Which solvable potential comes closest to a Navarro–Frenk–White halo?

In the continuum in three dimensions, H = −½∇² + V(r) (ħ = 1, unit mass), with V(r) = −50 ln(1 + r)/r. With n radial nodes, bound the levels (n = 1, ℓ = 2), (n = 0, ℓ = 4), (n = 3, ℓ = 0) and (n = 2, ℓ = 3) by pointwise comparison with solvable potentials. Errors, in brackets, are relative to the binding energy.

Bounds are rounded outwards (lower ones down, upper ones up). Errors and the gap come from the printed numbers.

Let U be V plus the centrifugal term. If U − W ≥ c everywhere, min–max puts each level above c plus W's level, and U − W ≤ c puts it below. Each c is proved in interval arithmetic, for rounded parameters. Only some of the forms tried are listed. On each side the last is the best, leaving aside any that barely improves on a simpler one. Errors are measured from the middle of the node count's interval.

For n = 1, ℓ = 2, U = −50 ln(1 + r)/r + 3/r², and a validated node count gives −25.476 < E < −25.475.
- The Coulomb form, W = ½[s(s − 1)/r² − b/r], has the level ½[−b²/(2n + 2s)²]. With s = 3 and b = 25.6: W = 3/r² − 12.8/r and U − W ≥ −22.2, tightest at r ≈ 1.3. Adding ½[−(25.6/8)²] ≈ −5.12 gives E ≥ −27.4 (7.6%).
- The Pöschl–Teller form, W = ½[α²s(s − 1)/sinh²(αr) − α²b(b + 1) sech²(αr)], has the level ½[−α²(b − s − 2n)²] if b > s + 2n. With α = 0.6, s = 2.64 and b = 9.11: W = 0.779328/sinh²(0.6r) − 16.578378 sech²(0.6r) and U − W ≥ −22.003, tightest at r ≈ 0.64 and 1.9. Adding ½[−(0.6·4.47)²] ≈ −3.597 gives E ≥ −25.60 (0.49%).
- From below, the search found no gain from moving s away from 3 in the Coulomb form.
- The oscillator form, W = ½[s(s − 1)/r² + b²r²], has the level ½[b(4n + 2s + 1)]. With s = 3 and b = 1.92: W = 3/r² + 1.8432r² and U − W ≤ −34.54, tightest at r ≈ 1.7. Adding ½[1.92·11] ≈ 10.56 gives E ≤ −23.9 (6.2%).
- Pöschl–Teller, with α = 0.27, s = 3 and b = 30.9: W = 0.2187/sinh²(0.27r) − 35.9291295 sech²(0.27r) and U − W ≤ 0.19, tightest at r ≈ 1.6. Adding ½[−(0.27·25.9)²] ≈ −24.45 gives E ≤ −24.2 (5.0%).
- The trigonometric Rosen–Morse form, W = ½[s(s − 1)α²/sin²(αr) − bα cot(αr)], has the level ½[−b²/(2n + 2s)² + α²(n + s)²] inside a wall at π/α. With α = 0.59, s = 4.06 and b = 28.9: W = 2.16232758/sin²(0.59r) − 8.5255 cot(0.59r) and U − W ≤ −25.732, tightest at r ≈ 0.65 and 2.0. Adding ½[2.9854² − (28.9/10.12)²] ≈ 0.379 gives E ≤ −25.35 (0.49%).
- From above, the search found no gain from moving s away from 3 in the oscillator form.
The gap is 0.98%. This is how far the two best curves lie from U:
r | 0.47 | 0.77 | 1.7 | 2.2 | 2.7
probability inside r | 2% | 15% | 47% | 85% | 98%
Pöschl–Teller, below | 0.381 | 0.073 | 0.045 | 0.052 | 0.459
trigonometric Rosen–Morse, above | 0.572 | 0.056 | 0.047 | 0.030 | 0.438

For n = 0, ℓ = 4, U = −50 ln(1 + r)/r + 10/r², and a validated node count gives −24.5151 < E < −24.5150.
- Coulomb, with s = 5 and b = 32.4: W = 10/r² − 16.2/r and U − W ≥ −19.746, tightest at r ≈ 1.5. Adding ½[−(32.4/10)²] ≈ −5.249 gives E ≥ −25.00 (2.0%).
- Pöschl–Teller, with α = 0.49, s = 4.42 and b = 10.6: W = 1.81472382/sinh²(0.49r) − 14.761348 sech²(0.49r) and U − W ≥ −19.9607, tightest at r ≈ 2.0. Adding ½[−(0.49·6.18)²] ≈ −4.5850 gives E ≥ −24.546 (0.13%).
- Oscillator, with s = 5 and b = 1.92: W = 10/r² + 1.8432r² and U − W ≤ −34.54, tightest at r ≈ 1.7. Adding ½[1.92·11] ≈ 10.560 gives E ≤ −23.98 (2.2%).
- Pöschl–Teller, with α = 0.27, s = 5 and b = 30.8: W = 0.729/sinh²(0.27r) − 35.700588 sech²(0.27r) and U − W ≤ 0.163, tightest at r ≈ 1.6. Adding ½[−(0.27·25.8)²] ≈ −24.2626 gives E ≤ −24.09 (1.7%).
- Trigonometric Rosen–Morse, with α = 0.44, s = 6.29 and b = 42: W = 3.22093288/sin²(0.44r) − 9.24 cot(0.44r) and U − W ≤ −22.7489, tightest at r ≈ 2.0. Adding ½[2.7676² − (42/12.58)²] ≈ −1.7434 gives E ≤ −24.492 (0.094%).

For n = 3, ℓ = 0, U = −50 ln(1 + r)/r, and a validated node count gives −23.030 < E < −23.029.
- Coulomb, with s = 1 and b = 25.5: W = −12.75/r and U − W ≥ −22.24, tightest at r ≈ 1.3. Adding ½[−(25.5/8)²] ≈ −5.08 gives E ≥ −27.4 (19%).
- Pöschl–Teller, with α = 0.65, s = 0.85 and b = 9.84: W = −0.026934375/sinh²(0.65r) − 22.533108 sech²(0.65r) and U − W ≥ −21.844, tightest at r ≈ 0.20 and 2.3. Adding ½[−(0.65·2.99)²] ≈ −1.889 gives E ≥ −23.74 (3.1%).
- Oscillator, with s = 1 and b = 1.43: W = 1.02245r² and U − W ≤ −31.36, tightest at r ≈ 2.3. Adding ½[1.43·15] ≈ 10.73 gives E ≤ −20.6 (11%).
- Pöschl–Teller, with α = 0.22, s = 1 and b = 36.5: W = −33.12375 sech²(0.22r) and U − W ≤ 0.02, tightest at r ≈ 2.1 and ∞. Adding ½[−(0.22·29.5)²] ≈ −21.06 gives E ≤ −21.0 (8.8%).
- Trigonometric Rosen–Morse, with α = 0.61, s = 2.33 and b = 21.6: W = 0.576550345/sin²(0.61r) − 6.588 cot(0.61r) and U − W ≤ −25.307, tightest at r ≈ 0.35 and 2.6. Adding ½[3.2513² − (21.6/10.66)²] ≈ 3.233 gives E ≤ −22.07 (4.2%).

For n = 2, ℓ = 3, U = −50 ln(1 + r)/r + 6/r², and a validated node count gives −21.098 < E < −21.097.
- Coulomb, with s = 4 and b = 39.5: W = 6/r² − 19.75/r and U − W ≥ −17.64, tightest at r ≈ 1.8. Adding ½[−(39.5/12)²] ≈ −5.42 gives E ≥ −23.1 (9.5%).
- Pöschl–Teller, with α = 0.43, s = 3.38 and b = 13.1: W = 0.74370478/sinh²(0.43r) − 17.0764395 sech²(0.43r) and U − W ≥ −18.232, tightest at r ≈ 0.87 and 2.9. Adding ½[−(0.43·5.72)²] ≈ −3.025 gives E ≥ −21.26 (0.77%).
- Oscillator, with s = 4 and b = 1.26: W = 6/r² + 0.7938r² and U − W ≤ −29.99, tightest at r ≈ 2.6. Adding ½[1.26·17] ≈ 10.71 gives E ≤ −19.2 (9.0%).
- Pöschl–Teller, with α = 0.2, s = 4 and b = 39.4: W = 0.24/sinh²(0.2r) − 31.8352 sech²(0.2r) and U − W ≤ 0.08, tightest at r ≈ 2.4 and ∞. Adding ½[−(0.2·31.4)²] ≈ −19.72 gives E ≤ −19.6 (7.1%).
- Trigonometric Rosen–Morse, with α = 0.39, s = 5.47 and b = 43: W = 1.859490945/sin²(0.39r) − 8.385 cot(0.39r) and U − W ≤ −21.075, tightest at r ≈ 0.86 and 2.9. Adding ½[2.9133² − (43/14.94)²] ≈ 0.102 gives E ≤ −20.97 (0.60%).

By these comparisons, the step from (n = 1, ℓ = 2) up to (n = 0, ℓ = 4) is between 0.80 and 1.11, which proves their order.